A lower bound from overlapping impurity models for a 12-site piece of the triangular lattice in the Hubbard model

The sites, with one orbital each, lie on a triangular grid:

 1   2   3   4   5
   6   7       8   9
    10          11  12

The 19 nearest-neighbour bonds are 1–2–3–4–5, 6–7, 8–9, 11–12, 1–6, 2–6, 2–7, 3–7, 4–8, 5–8, 5–9, 6–10, 7–10, 8–11, 9–11 and 9–12. The Hamiltonian is H = −t Σ hᵢⱼ + U Σ nᵢ↑nᵢ↓, where hᵢⱼ = Σσ (c†ᵢσ cⱼσ + h.c.) hops along a bond. Here t = 1 and U = 3, so energies are in units of t.

We bound E₀, the lowest energy of this finite lattice model with 11 electrons, by writing H as small impurity models plus free electrons.

Bounds are rounded outwards (lower ones down, upper ones up). Gaps and their percentages come from the printed numbers.

The one-electron levels are −3.333, −3.138, −1.462, −0.618 (twice), 0.446, 0.557, 1.312, 1.557, 1.618 (twice) and 2.062, so 11 free electrons leave an open shell, with one in the orbital at 0.446. The best determinant found gives −10.481 and a Lanczos vector of spin 1/2 over 731,808 determinants gives E₀ ≤ −11.777. The difference, 1.296, serves as the correlation energy.

Let P be the spin-summed density matrix of free electrons at a temperature τ. For τ = 1, the best of seven tried for single sites, the chemical potential is −0.07 and the occupations, each rounded from its full value, are 1.93, 1.91, 1.60, 1.27 (×2), 0.75, 0.70, 0.40, 0.33, 0.31 (×2) and 0.21. In P, site i is tied to just one other orbital, its bath fᵢ ∝ Σ Pᵢⱼcⱼ over j ≠ i. Since 3n↑n↓ = 1.5(n − 1)² + 1.5(n − 1), we take from H, for each site, the two-orbital piece 1.5(nᵢ − 1)² − vΣσ(c†ᵢσfᵢσ + h.c.) + a(nᵢ − 1) + b(Σσ f†ᵢσfᵢσ − 1), with fᵢ normalized. What remains has no interaction, and the lowest energies of all the parts add up to a lower bound, although the fᵢ overlap. A piece's lowest energy is taken over all electron numbers. Below, fᵢ is row i of 100P, rounded and without its smallest entries, for the first of the equivalent sites; v, a and b are tuned; and the slack is the piece's mean in the symmetry-averaged trial state less its bound.

sites | fᵢ ∝ | v | a | b | energy ≥ | slack
1, 10 | 37c₂ + 36c₆ − 6c₇ − 6c₁₀ − 5c₃ − 2c₄ | 0.5 | −0.04 | −0.25 | −0.5045 | 0.109
2, 7 | 37c₁ + 35c₃ + 31c₆ + 31c₇ − 6c₁₀ − 2c₅ − 2c₈ | 0.68 | −0.06 | −0.64 | −0.8426 | 0.122
3 | 37c₄ + 35c₂ + 35c₇ − 6c₆ − 5c₁ − 5c₁₀ − 4c₉ − 2c₁₁ | 0.62 | −0.09 | −0.29 | −0.7036 | 0.125
4 | 37c₃ + 36c₅ + 34c₈ − 6c₁₂ − 5c₁₁ − 4c₆ − 4c₉ − 2c₁ − 2c₁₀ | 0.5 | −0.04 | −0.23 | −0.5037 | 0.185
5 | 36c₄ + 35c₈ + 32c₉ − 6c₁₁ − 5c₁₂ − 2c₂ − 2c₇ | 0.55 | −0.09 | −0.44 | −0.5944 | 0.175
6 | 36c₁ + 36c₁₀ + 31c₂ + 31c₇ − 6c₃ − 4c₄ | 0.74 | 0.1 | −0.52 | −0.9537 | 0.131
8 | 35c₅ + 34c₄ + 32c₁₁ + 31c₉ − 4c₁₂ − 2c₂ − 2c₇ | 0.68 | −0.04 | −0.65 | −0.8502 | 0.172
9 | 36c₁₂ + 35c₁₁ + 32c₅ + 31c₈ − 4c₃ − 4c₄ | 0.64 | 0.04 | −0.6 | −0.7801 | 0.151
11 | 38c₁₂ + 35c₉ + 32c₈ − 6c₅ − 5c₄ − 2c₃ | 0.5 | 0.03 | −0.4 | −0.5219 | 0.176
12 | 38c₁₁ + 36c₉ − 6c₄ − 5c₅ − 4c₈ | 0.49 | 0 | −0.32 | −0.4943 | 0.147

The 12 pieces add up to at least −8.0961. H's one-body matrix less theirs has eigenvalues e = −0.1813, 0.0662, 0.2145, 0.2175, 0.2181, 0.2210, 0.2247, 0.5575, 0.7877, 0.9370, 0.9776 and 1.2794, and the remainder is Σ e(n − 1) over those orbitals, plus (U/2)(11 − 12) = −1.5. With 11 electrons Σ e(n − 1) is at least −4.229, so E₀ ≥ −1.5 − 4.229 − 8.0961 = −13.8251. The 12 pieces' slacks add up to 1.724, which is 84% of the 2.0481 between this and the upper bound.

With P unrounded, τ sets how far the baths reach. A piece can also be a bond with its baths (orthogonalized to it and each other), any one-body terms and tuned shares of U. Each bound is found and verified in about 0.3 s for sites and 1.9 s for bonds, and gaps are shares of the correlation energy.

τ | neighbours' share of Σ Pᵢⱼ², i ≠ j | E₀ ≥ from 12 sites | gap | E₀ ≥ from 19 bonds | gap
0.1 | 85% | −14.073 | 177% | −12.898 | 86%
0.2 | 86% | −14.031 | 174% | −12.894 | 86%
0.3 | 88% | −13.994 | 171% | −12.873 | 85%
0.5 | 92% | −13.958 | 168% | −12.799 | 79%
0.7 | 96% | −13.861 | 161% | −12.744 | 75%
1 | 98% | −13.792 | 155% | −12.691 | 71%
2 | 99.9% | −13.887 | 163% | −12.705 | 72%

Without baths, the bounds and gaps are −17.829 (467%) for sites, −16.596 (372%) for bonds, −14.433 (205%) for triples and −13.183 (108%) for connected sets of four. At best, −12.691 ≤ E₀ ≤ −11.777. At other U, the best of those temperatures give:

U | best determinant | E₀ ≤ | τ | E₀ ≥ from sites | gap | τ | E₀ ≥ from bonds | gap
0.5 | −16.6359 | −16.6733 | 0.1 | −16.9496 | 739% | 0.1 | −16.7602 | 232%
1 | −15.385 | −15.535 | 0.2 | −16.117 | 388% | 0.1 | −15.753 | 145%
2 | −12.901 | −13.499 | 1 | −14.867 | 229% | 1 | −14.082 | 97%
4 | −8.564 | −10.358 | 1 | −12.976 | 146% | 2 | −11.580 | 68%
8 | −5.273 | −7.108 | 2 | −11.164 | 221% | 2 | −9.128 | 110%